The low levels of He₂H₇¹⁰⁺ as a centred hexagonal bipyramid

Nucleus 1 (charge 1) is at (0,0,0); nuclei 2–7 (charge 1) are at height z = 0, 1.2 from the z axis, at azimuths 0°, 60°, …, 300°; nucleus 8 (charge 2) is at (0,0,1.44); nucleus 9 (charge 2) is at (0,0,−1.44). They are held fixed. An electron in ℝ³, at distances r₁, …, r₉ from them, has H = −½Δ − 1/r₁ − … − 1/r₇ − 2/r₈ − 2/r₉ in atomic units. Which levels lie below −3.92, and in what order?

Bounds are rounded outwards (lower ones down, upper ones up). Gaps come from the printed bounds.

The point group D₆h makes the sites within {2–7} and {8,9} equivalent. Its 12 symmetry sectors are named here by a function that belongs to each, about the centroid, (s) being the invariant one and φ the azimuth; (x,y), (xy), (xz) and (xyz) are 2-fold. The second level of (s) is called 2(s). One s orbital on each of the 9 sites spans 3×(s), (x,y), (z), (xy) and (cos 3φ), and the 27 p orbitals span 2×(s), 4×(x,y), 3×(z), 2×(xy), 2×(xz), (xyz), (cos 3φ), (sin 3φ), (z cos 3φ) and (sin 6φ).

The table gives the distances Rᵢⱼ and, from their unrounded values, the potential of the other charges Zⱼ and ⟨H⟩ (rounded up) in each nucleus's own 1s orbital.
site | to 1 | to 2–7 | to 8,9 | Σ Zⱼ/Rᵢⱼ | 1s energy
1 | – | 1.2 (×6) | 1.44 (×2) | 7.78 | −6.89
2 | 1.2 | 1.2 (×2), 2.08 (×2), 2.4 | 1.87 (×2) | 6.01 | −5.81
8 | 1.44 | 1.87 (×6) | 2.88 | 4.59 | −6.57

By Birman–Schwinger, the levels below −(2.8)²/2 are as many as the eigenvalues above 2.8 of Σ ZᵢPᵢₙ/n, where Zᵢ is site i's charge and Pᵢₙ projects on its shell n of Sturmians (hydrogen orbitals with exponent 2.8) in the inner product of −½Δ + 3.92. Past shell N, replacing 1/n by 0 can only lower that count, and by 1/(N+1) only raise it. The larger count is finite once 11/(N+1) < 2.8, from N = 3 on. Interval arithmetic gives these numbers of levels in each sector, and of states in all:
N | (s) | (x,y) | (z) | (xy) | (xz) | others | states | time
2 | ≥1 | ≥0 | ≥0 | ≥0 | ≥0 | ≥0 | ≥1 | 10 ms
3 | 1–12 | 0–9 | 1–9 | 0–7 | 0–5 | 0–12 | 2–78 | 40 ms
4 | 2–4 | 1–3 | 1–3 | 0–1 | 0–1 | 0–1 | 5–18 | 40 ms
6 | 3 | 1 | 1–2 | 1 | 1 | 0 | 10–11 | 60 ms
8 | 3 | 1 | 2 | 1 | 1 | 0 | 11 | 0.1 s
So exactly 11 states, not counting spin, lie below −3.92.

Moving the exponent from 2.8 until a count changes encloses each level E.
level | N=4 (0.1 s) | N=8 (0.2 s) | N=15 (3.2 s) | functions | last gap/(−E)
1(s) | [−8.11, −7.28] | [−7.940, −7.907] | [−7.9297, −7.9247] | 636 | 0.06%
2(s) | [−7.16, −4.09] | [−6.14, −5.87] | [−6.047, −6.004] | 636 | 0.7%
3(s) | [−5.27, −3.55] | [−4.974, −4.941] | [−4.9643, −4.9594] | 636 | 0.1%
1(x,y) | [−6.40, −5.15] | [−6.254, −6.229] | [−6.2458, −6.2420] | 1003 | 0.06%
1(z) | [−7.63, −5.40] | [−6.82, −6.64] | [−6.757, −6.729] | 557 | 0.4%
2(z) | [−5.29, −2.34] | [−4.34, −4.10] | [−4.260, −4.227] | 557 | 0.8%
1(xy) | [−5.21, −3.16] | [−4.824, −4.781] | [−4.8117, −4.8061] | 992 | 0.1%
1(xz) | [−4.77, −3.01] | [−4.509, −4.489] | [−4.5050, −4.5037] | 864 | 0.03%
Of 24 pairs of levels in different sectors, these columns order 8, 24 and 24. N = 15 proves 1(s) < 1(z) < 1(x,y) < 2(s) < 3(s) < 1(xy) < 1(xz) < 2(z).

The first excitation, to 1(z), costs between 1.16 and 1.21.

With all lengths times 2, N = 15 gives 1(s) in [−4.468, −4.413], 1(z) in [−4.40, −4.25], 1(x,y) in [−3.7297, −3.7233], 2(s) in [−4.26, −4.15], 3(s) in [−3.395, −3.381], 1(xy) in [−3.269, −3.255], 1(xz) in [−2.9612, −2.9592] and 2(z) in [−3.331, −3.286]. So on the way 1(x,y) crosses 2(s), 1(xy) crosses 2(z) and 1(xz) crosses 2(z).